A Delsarte–Yudin test of 3 mutually unbiased real bases in dimension 16 as a ground state of exp(−r²) on ℝP¹⁵

N = 48 undirected axes in ℝ¹⁶ act as classical particles. Two at an angle θ have the distance r = sin θ. The energy E sums exp(−r²) over all 1128 pairs, and E₀ is its minimum. The candidate is 3 of the 9 mutually unbiased bases that are known to exist here.

Bounds are rounded outwards (lower ones down, upper ones up). Unlike other decimals, differences from a bound (also as percentages) use its printed value.

A vector is orthogonal to the 15 others of its basis, and has squared overlap 1/16 with the 32 in other bases.

With t = cos²θ, a pair has f(t) = exp(t − 1). The zonal polynomials of ℝP¹⁵ are P₁ = (16t − 1)/15, P₂ = (120t² − 36t + 1)/85, P₃ = (704t³ − 440t² + 60t − 1)/323, … Decimals are calculated from unrounded values, and then rounded.
t | partners n | f | P₁ | P₂ | P₃
0 | 15 | 0.3678794 | −1/15 | 1/85 | −1/323
1/16 | 32 | 0.3916056 | 0 | −5/544 | 77/20672
So E/N = ½ Σ n f = 9.02479. The candidate's structure factors S_k = 1 + Σ n P_k are S₁ = 0, S₂ = 15/17, S₃ = 693/646, so it's a 1-design. Any configuration's S_k are sums of squares, and for h = Σ c_k P_k,
2E/N = 48c₀ − h(1) + Σ n (f − h) + Σ_(k≥1) c_k S_k.
A bound needs h ≤ f and c₁, c₂, … ≥ 0.

Interpolating f at its own 0, 1/16, 1/16 gives Newton coefficients 0.3678794, 0.379619, 0.1917865, and h = 0.3928542 + 0.3985953 P₁ + 0.1358488 P₂. It proves E₀/N ≥ 8.96485, and misses the candidate by (c₂S₂)/2 ≈ 0.0599.

With S₁ = 0 the 47 partners have the mean t = 2/47, so Jensen's inequality suggests a tangent there. At t = 2/47, f = 0.3838717 and f′ = 0.3838717, so the tangent is h = 0.3915287 + 0.3598798 P₁. The slack f − h = (t − 2/47)² f⁽²⁾(ξ)/2 is nonnegative, like every derivative of f. Hence E₀/N ≥ (48c₀ − h(1))/2 ≈ (48 × 0.3915287 − 0.7514085)/2, and
9.02098 ≤ E₀/N ≤ 9.02479.

These bounds differ by 0.00381, which is 1.8% of the 0.210 saved over random positions. Of the slack, 67.6% comes from t = 0 and 32.4% from t = 1/16. The candidate is not a ground state: numerical descent reaches a verified E/N ≤ 9.02212, which is below the candidate's E/N by 0.00267, or 70% of the gap. So 9.02098 ≤ E₀/N ≤ 9.02212.